Random springs in a harmonic nbo net: the zero-point energy

Atoms of mass 1 on the infinite nbo net (the face and edge centres of a cubic lattice, with square-planar bonds) have one displacement x each. A site has 4 neighbours. A bond costs ½K(x_i − x_j)², with K = 1. Independently, with probability 1/4, each bond has its stiffness multiplied by 9.
Bound the quantum ground-state energy per atom, e, with ħ = 1.

Bounds and ranges, including those in percent, are rounded outwards (lower ends down, upper ends up). Gaps and other percentages come from the printed bounds.

Let ξ = 1 or 9 be the factor on a bond's stiffness, so that ξ_k = ⟨ξᵏ⟩ = 3, 21, 183, 1641, 14763. With D the force-constant matrix in mass-weighted coordinates, e = ½ tr √D per atom. This is 0.96191 to 0.96196 if every ξ = 1, and 2.88573 to 2.88588 if every ξ = 9. It is jointly concave in the ξ's and, as a trace norm, jointly convex in their square roots. By Jensen's inequality, the uniform crystal with ξ = 3 gives e ≤ 1.667, and that with ξ = 9/4 = ⟨√ξ⟩² gives e ≥ 1.442. The latter is also the energy of two pure domains, up to rounding.

At most μ₀ = 1 mode per atom can have ω > 0. The moments μ_k = tr Dᵏ per atom are sums over closed walks on the springs. Staying on one has the weight K(1/m_i + 1/m_j), and stepping to another at the same atom ±K/m. Using one bond j times brings a factor ξ_j:
μ₁ = 4ξ₁ = 12
μ₂ = 8ξ₂ + 12ξ₁² = 276
μ₃ = 16ξ₃ + 72ξ₁ξ₂ + 24ξ₁³ = 8112
μ₄ = 32ξ₄ + 192ξ₁ξ₃ + 108ξ₂² + 312ξ₁²ξ₂ + 24ξ₁⁴ = 266460
μ₅ = 64ξ₅ + 480ξ₁ξ₄ + 600ξ₂ξ₃ + 1080ξ₁²ξ₃ + 1200ξ₁ξ₂² + 720ξ₁³ξ₂ = 9388272

Now 2e sums ω over the modes, and μ_k sums ω²ᵏ. By Hölder's inequality, e ≤ ½√(μ₀μ₁) ≤ 1.7321 and e ≥ ½√(μ₁³/μ₂) ≥ 1.2510. Polynomials that are nonnegative for ω ≥ 0 and have no odd power beyond ω, summed over the modes, do better:
(ω − 2)²(ω − 6)²(ω² + 16ω + 76) = ω⁶ − 92ω⁴ + 3760ω² − 12288ω + 10944 ≥ 0, so 24576e ≤ 10944μ₀ + 3760μ₁ − 92μ₂ + μ₃, or e ≤ 1.5782.
ω(ω − 3)²(ω − 6)²(11ω³ + 198ω² + 1251ω + 2916) = 11ω⁸ − 1026ω⁶ + 33291ω⁴ − 539460ω² + 944784ω ≥ 0, so 1889568e ≥ 539460μ₁ − 33291μ₂ + 1026μ₃ − 11μ₄, or e ≥ 1.4167.

Such polynomials with n double roots need the moments up to μ_2n, and the best roots are Gauss nodes. The moments are exact, from an expansion in the fluctuations of ξ with the listed number of terms.
n | μ_2n/μ_(2n−1) | terms | e ≥ | e ≤ | gap/upper bound | seconds from n − 1 to n
2 | 32.8 | 115 | 1.421 | 1.571 | 9.5% | 0.003
3 | 37.1 | 927 | 1.490 | 1.549 | 3.8% | 0.008
4 | 40.0 | 7190 | 1.5150 | 1.5426 | 1.8% | 0.03
5 | 42.0 | 54886 | 1.5250 | 1.5401 | 0.98% | 0.3
6 | 43.6 | 415424 | 1.5304 | 1.5391 | 0.57% | 2
7 | 44.9 | 3124008 | 1.5329 | 1.5385 | 0.36% | 22
In all, 1.5329 ≤ e ≤ 1.5385.

The random mixture lies 6.2% to 6.7% above two pure domains. At other probabilities, with n = 6:
probability | μ₁ | μ₂ | e ≥ | e ≤ | excess over domains
0.1 | 7.2 | 110.88 | 1.1923 | 1.2006 | 3.2% to 4.1%
0.5 | 20 | 628 | 2.0454 | 2.0512 | 6.3% to 6.7%
0.75 | 28 | 1076 | 2.49432 | 2.49728 | 3.7% to 3.9%
0.9 | 32.8 | 1390.88 | 2.73456 | 2.73661 | 1.52% to 1.61%